Ising triangular-lattice fragment of five spins with a uniform cavity mode

With Pauli matrices X, Y, Z, and no cut-off on the quanta, whose energy is the unit,
H = h + a†a + gV(a + a†), g = 0.2,
h = 0.25(X₁ + X₂ + X₃ + X₄ + X₅) + 0.5(Z₁Z₂ + Z₂Z₃ + Z₂Z₄ + Z₂Z₅ + Z₃Z₄ + Z₄Z₅),
V = Z₁ + Z₂ + Z₃ + Z₄ + Z₅.
Enclose the lowest energy E.

Bounds are rounded outwards (lower ones down, upper ones up). Gaps come from the printed numbers.

h has the lowest level −2.24248. With |A|² = A†A, dropping |a + gV|² leaves h − 0.04V² ≥ −2.316, where
V² = 5 + 2(Z₁Z₂ + Z₁Z₃ + Z₁Z₄ + Z₁Z₅ + Z₂Z₃ + Z₂Z₄ + Z₂Z₅ + Z₃Z₄ + Z₃Z₅ + Z₄Z₅).
The bound ignores the commutators
C = [h, V] = −0.5i(Y₁ + Y₂ + Y₃ + Y₄ + Y₅),
D = [V, C] = −X₁ − X₂ − X₃ − X₄ − X₅,
C†C = 1.25 + 0.5(Y₁Y₂ + Y₁Y₃ + Y₁Y₄ + Y₁Y₅ + Y₂Y₃ + Y₂Y₄ + Y₂Y₅ + Y₃Y₄ + Y₃Y₅ + Y₄Y₅).

Eigenstates have ⟨[H, Va]⟩ = ⟨(C − V)a − gV²⟩ = 0. Adding cg times this and its adjoint turns the square into |a + g(1 − c)V − gcC|², and leaves h − g²[(1 + c²)V² − c(1 − c)D + c²C†C]. Its lowest level, a lower bound on E for any c, is at least −2.309 at c = 0.1, −2.308 at 0.15, −2.307 at 0.2, −2.308 at 0.25 and −2.310 at 0.3 (near the best of eleven values tried, 20 ms in all). For c = 0.2 the operator is
h − 0.0416V² + 0.0064D − 0.0016C†C = −0.21 + 0.2436(X₁ + X₂ + X₃ + X₄ + X₅) − 0.0008(Y₁Y₂ + Y₁Y₃ + Y₁Y₄ + Y₁Y₅ + Y₂Y₃ + Y₂Y₄ + Y₂Y₅ + Y₃Y₄ + Y₃Y₅ + Y₄Y₅) + 0.4168(Z₁Z₂ + Z₂Z₃ + Z₂Z₄ + Z₂Z₅ + Z₃Z₄ + Z₄Z₅) − 0.0832(Z₁Z₃ + Z₁Z₄ + Z₁Z₅ + Z₃Z₅).

The adiabatic bound works with the coordinate q = (a + a†)/2 instead. The zero-point energy of an oscillator of frequency κ gives a†a ≥ (1 − κ²)q² − (1 − κ)/2, and what is left can be minimized at each q. The lowest level of h + 0.4qV is concave in q, so it lies above its chords, and its slope is at most 2 in size. At q = 0, ±0.2, …, ±1.2 it is at least −2.243, −2.31, −2.396, −2.492, −2.598, −2.72, −2.861. With κ = 0.65 the worst piece is −2.224 − 0.43q + 0.5775q² − 0.175, at q ≈ 0.372, so E ≥ −2.480. A finer and wider grid gives −2.460 at κ = 0.75, and a coherent state at q = 0.2 gives E ≤ −2.269.

Ritz gives −2.2909 with 1 quantum, −2.29525 with 2 and −2.2956636 with 4. From below, E ≥ x if every 32×32 pivot Fₙ = h + n − x − (n + 1)g²VFₙ₊₁⁻¹V is positive, where a completed square shows Fₙ ≥ n/2 for large n. With that and Ritz at 16 quanta, E is in [−2.2956656, −2.2956655] (60 ms). Relative to the shift from h's level (≈ 0.0532) the gaps are 38% (square), 21% (commutator) and 309% (adiabatic).

uncertified means | h | V² | D | C†C
lowest level at c = 0 | −2.23 | 2.07 | 2.37 | 1.61
at c = 0.2 | −2.23 | 2.04 | 2.31 | 1.60
Ritz state, with ⟨a†a⟩ ≈ 0.050 | −2.23 | 1.96 | 2.20 | 1.63

As g varies, with the lower bounds on the left:
g | square | commutator (c) | adiabatic (κ) | E | coherent state
0.05 | −2.247 | −2.247 (0.2) | −2.280 (0.95) | [−2.246, −2.245] | −2.242
0.1 | −2.260 | −2.258 (0.2) | −2.334 (0.9) | [−2.255, −2.254] | −2.242
0.15 | −2.282 | −2.277 (0.2) | −2.393 (0.82) | [−2.272, −2.271] | −2.251
0.2 | −2.316 | −2.307 (0.2) | −2.460 (0.75) | [−2.296, −2.295] | −2.269
0.3 | −2.445 | −2.424 (0.2) | −2.637 (0.5) | [−2.389, −2.388] | −2.331
0.4 | −2.784 | −2.760 (0.1) | −3.082 (0.2) | [−2.692, −2.691] | −2.629